Bounds on the spin states of a dimer of σ-bonded four-orbital ions with 14 electrons

The cluster has eight orbitals and 14 electrons, with model parameters in eV:
- ion A: orbitals σ, a, b and c at ε = 0; U = 2, J = 0.3
- ion B: orbitals σ, a, b and c at ε = −2; U = 2, J = 0.3
Each atom has Σ εᵢnᵢ + U Σ nᵢ↑nᵢ↓, plus Kanamori's (U − 5J/2)nᵢnⱼ − 2J Sᵢ·Sⱼ + J(c†ᵢ↑c†ᵢ↓cⱼ↓cⱼ↑ + h.c.) for each pair of its orbitals. The hopping −t Σσ (c†ᵢσ cⱼσ + h.c.) has t = 0.2 for A(σ)–B(σ).

E(S) is this finite model's lowest energy with total spin S, measured from 42.1 eV, the rounded minimum without hopping. Which spin is lowest, and how much of the Hilbert space does a proof need?

Bounds are rounded outwards (lower ones down, upper ones up). Unless stated otherwise, differences and percentages come from the printed numbers, and those marked ≤ are rounded up.

Write n(s) for an atom with n electrons and spin s. The atomic multiplets used below are
- A: 6(1) at 20.1; 6(0) at 20.7 and 21.9; 7(1/2) at 28.5; 8(0) at 38
- B: 6(0) at 8.7 and 9.9; 7(1/2) at 14.5; 8(0) at 22

Sort the states of spin S into classes by the multiplet on each atom. If a state's parts have lengths xₖ, then ⟨H⟩ ≥ Σ fₖxₖ² − 2Σ τₖₗxₖxₗ, where fₖ is class k's atomic energy and τₖₗ, for l < k, is the norm of the hopping between two classes. So this comparison matrix's lowest eigenvalue bounds E(S) from below. H also conserves the parity of the electron count in each of {A(σ), B(σ)}, A(a), A(b), A(c), B(a), B(b) and B(c), so each parity sector can have its own matrix, and E(S) is at least the least of their bounds. Numerically a lowest state lies in (even, even, even, even, even, even, even) for S = 0 and (odd, even, odd, even, even, even, even) for S = 1. There the matrix has five classes for S = 0 and two classes for S = 1.

class | A B | f | τ to earlier rows, S = 0 | τ to earlier rows, S = 1 | x² at the bound, S = 1 | true weight
1 | 6(1) 8(0) | 0 | no such state | – | 0.957 | 0.957
2 | 6(0) 8(0) | 0.6 | – | no such state | – | –
3 | 7(1/2) 7(1/2) | 0.9 | 0.245 to 2 | 0.200 to 1 | 0.043 | 0.043
4 | 6(0) 8(0) | 1.8 | 0.141 to 3 | no such state | – | –
5 | 8(0) 6(0) | 4.6 | 0.245 to 3 | no such state | – | –
6 | 8(0) 6(0) | 5.8 | 0.141 to 3 | no such state | – | –

With their entries unrounded, the matrices' lowest eigenvalues are at least 0.4545 and −0.0425. Next, keep all states below a cut in f. Alone they give an upper bound. Keeping their coupling to the rest, whose own block is replaced by floors from its comparison matrix, gives a lower bound. For S = 1 the cuts keep 22 and 22 of 28 states. The last row is a verified diagonalization, and the others took 0.08 s in all.

method | E(0) | E(1)
classes by charge alone | ≥ 0.424 | ≥ −0.043
classes by multiplet | ≥ 0.454 | ≥ −0.043
classes by multiplet and parity | ≥ 0.454 | ≥ −0.043
cut at 1 eV | [0.454, 0.463] | [−0.043, −0.042]
cut at 3 eV | [0.454, 0.460] | [−0.043, −0.042]
all states | [0.4545, 0.4546] | [−0.0425, −0.0424]

For S = 1 the multiplet bound in the sector shown is tight to 10⁻⁶ eV before rounding. The ground state is a triplet, and the singlet is 496.9 to 497.1 meV higher. Given its upper bound, the rows down to classes by charge alone already exclude the other spin shown.

With every hopping scaled, the bound by multiplet and parity and a numerical eigenvector give these brackets.

factor | E(0) | E(1) | width/|E(1)|
0.25 | [0.58789, 0.58790] | [−0.00277, −0.00276] | –
0.5 | [0.55535, 0.55536] | [−0.01098, −0.01097] | ≤0.10%
1.5 | [0.32984, 0.32985] | [−0.09084, −0.09083] | ≤0.02%
2 | [0.19252, 0.19253] | [−0.15208, −0.15207] | ≤0.01%